Beyond T2 with three-electron density matrices: CSO with S–O at 2.1 Å, (8e, 7o)

The model geometry is linear, with these bond lengths in Å: C–S 1.54; S–O 1.48. From there S–O is set to 2.1 Å, the pieces moving rigidly. H is the Coulomb Hamiltonian of 8 electrons in the 7 natural orbitals of a ¹A₁ CASSCF/def2-SVP solution, with 11 inner orbitals (7 a₁, 2 b₁, 2 b₂) kept full. This finite model is defined by its integrals in double precision, and its lower bounds say nothing about the continuum.

Orbitals (C2v labels; main atomic weights):
1 (a₁): σ(C–S); C 2s 47%, S 3p 44%
2 (a₁): σ on C; C 2p 55%, C 2s 30%
3 (b₁), 4 (b₂): π(C–S); S 3p 68%, C 2p 31%
5 (b₁), 6 (b₂): π*(C–S); C 2p 68%, S 3p 31%
7 (a₁): σ*(C–S); C 2p 34%, S 3p 22%, S 3s 17%

The determinant Φ with occupations |2222000⟩ lies at −509.7458 hartree. E is H's lowest singlet eigenvalue, in millihartree (mEh) from there, and −E will be called the correlation energy. How much of the gap that the two-electron conditions leave do the four three-electron conditions close, and which of them matter?

Energy bounds are rounded outwards (lower ones down, upper ones up). The gaps and percentages that follow come from the printed numbers, except the last sentence's shares, which are rounded to add up to 100%.

⟨H⟩ is linear in the one- and two-electron density matrices (the moments), so its minimum under conditions that every state obeys is a lower bound, here certified in interval arithmetic. The minimizing moments are called the optimum. With annihilators a, occupations n = a†a and their total N, ⟨B†B⟩ ≥ 0 for any linear combination B of monomials aa (D), a†a† (Q) or a†a (G). For aaa (T1) or a†aa (T2), the three-electron terms cancel in ⟨B†B + BB†⟩ ≥ 0. The moments are spin-invariant, and obey the sum rules ⟨X(N − 8)⟩ = ⟨XS_z⟩ = 0 for X = 1 or a†a.

Full CI (142 ¹A₁ functions) gives a state Ψ with the leading weights |2222000⟩ 0.914, |2211110⟩ 0.019, |2202200⟩ 0.013, |2220020⟩ 0.013, |2112101⟩ 0.0059, |2121011⟩ 0.0059. Ψ proves E ≤ −109.1110 and is numerically exact, so a lower bound's gap to that is its own slack. With two-electron moments alone:
conditions | E ≥ | gap | gap over −E | seconds
DQG | −117.81 | 8.699 | 8.0% | 0.09
DQG+T1 | −114.07 | 4.959 | 4.5% | 0.2
DQG+T1+T2 | −109.796 | 0.685 | 0.63% | 0.7

T1 and T2 each ask only that a sum of two squares be positive. With three-electron moments as further unknowns, each square can be held positive alone: ⟨B†B⟩ ≥ 0 for B of type aaa (D3) and a†a†a† (Q3), which add up to T1, and a†aa (E3) and a†a†a (F3), which add up to T2. The sum rules, now also with X = a†a†aa, tie the 56 electron triples to the 28 pairs. The unknowns grow from 209 to 2,027, and the new conditions are matrices of these sizes, by spatial symmetry.
operators | a₁ | a₂ | b₁ | b₂
D3, Q3, spin 1/2 | 32 | 24 | 28 | 28
D3, Q3, spin 3/2 | 7 | 12 | 8 | 8
E3, F3, spin 1/2 | 99 | 72 | 86 | 86
E3, F3, spin 3/2 | 39 | 36 | 36 | 36

Each line below adds some of them to DQG+T1+T2. An eigenvalue is the least value of a condition's mean square over B with coefficients of norm 1, and the last column has those below −10⁻⁵ of the conditions left out, at the optimum found. That optimum is uncertified. Its three-electron moments do not enter ⟨H⟩ and need not be unique, so one violated inequality can sometimes be mended at no cost, even where the whole condition cannot.
added | E ≥ | gap over −E | share of the DQG+T1+T2 gap closed | seconds | eigenvalues
D3 and Q3 | −109.796 | 0.63% | 0% | 7.2 | E3 −0.0076, F3 −0.0085
E3 | −109.406 | 0.27% | 57% | 7.8 | Q3 −0.0010, F3 −0.0017
F3 | −109.1913 | 0.074% | 88% | 7.9 | D3 −0.00012, Q3 −0.00002, E3 −0.00054
E3 and F3 | −109.1552 | 0.041% | 94% | 9.7 | Q3 −0.00002
all four | −109.1523 | 0.038% | 94% | 10 | –

With D3 and Q3, the optimum violates F3, for example on orbitals 3, 4 [π(C–S)] and 7 [σ*(C–S)]. For B = a†₃↑a†₄↑a₇↓, B†B = (1−n₃↑)(1−n₄↑)n₇↓ = n₇↓ − n₃↑n₇↓ − n₄↑n₇↓ + n₃↑n₄↑n₇↓ has the mean 0.0006 in Ψ, but −0.0006 in that optimum. T2 lets this pass, because the optimum's ⟨BB†⟩ is about 0.94, which makes up for it. Imposing this inequality alone gains next to nothing.

With E3, the optimum violates F3, for example on orbitals 1 [σ(C–S)], 2 [σ on C] and 3 [π(C–S)]. Take B₁ = a†₁↑a†₃↑a₁↓ and B₂ = a†₁↑a†₂↑a₃↓.
rounded mean of | Ψ | optimum
B₁†B₁ = (1−n₁↑)n₁↓(1−n₃↑) = n₁↓ − n₁↑n₁↓ − n₁↓n₃↑ + n₁↑n₁↓n₃↑ | 0.00073 | 0.00062
B₂†B₂ = (1−n₁↑)(1−n₂↑)n₃↓ | 0.00016 | 0.00005
B₁†B₂ = (1−n₁↑)a†₁↓a†₂↑a₃↓a₃↑ | 0.00002 | −0.00038
In the last column the cross term's size exceeds the Cauchy–Schwarz limit √(0.00062×0.00005) = 0.00018. For B = B₁ + 2B₂, ⟨B†B⟩ = 0.00062 + 4×0.00005 − 4×0.00038 = −0.00070, against 0.00145 in Ψ. T2 lets this pass, because the optimum's ⟨BB†⟩ is about 0.13, which makes up for it. Imposing this 2×2 block alone gains next to nothing.

The optima can be compared with Ψ. In this selection, n with no arrow counts both spins, and S is an orbital's spin.
rounded mean of | Ψ | all four | DQG+T1+T2 | DQG
n₁ | 1.978 | 1.978 | 1.978 | 1.973
n₂ | 1.963 | 1.963 | 1.962 | 1.952
n₃, n₄ | 1.939 | 1.939 | 1.937 | 1.928
n₅, n₆ | 0.075 | 0.075 | 0.077 | 0.090
n₇ | 0.031 | 0.031 | 0.032 | 0.038
a†₅↑a†₅↓a₃↓a₃↑ | −0.115 | −0.115 | −0.116 | −0.127
a†₅↑a†₅↓a₂↓a₂↑ | −0.055 | −0.055 | −0.056 | −0.062
a†₇↑a†₇↓a₂↓a₂↑ | −0.043 | −0.043 | −0.044 | −0.038
S₃·S₅ | −0.020 | −0.020 | −0.019 | −0.016
S₂·S₇ | −0.009 | −0.009 | −0.009 | −0.010

So −109.1523 ≤ E ≤ −109.1110. The three-electron conditions divide the gap by about 0.685/0.0413 = 17, for 14 times the run time. What is left is the sum of the certificate's squares in Ψ. In the one found, before rounding, F3 holds 72%, E3 holds 20% and Q3 holds 8%.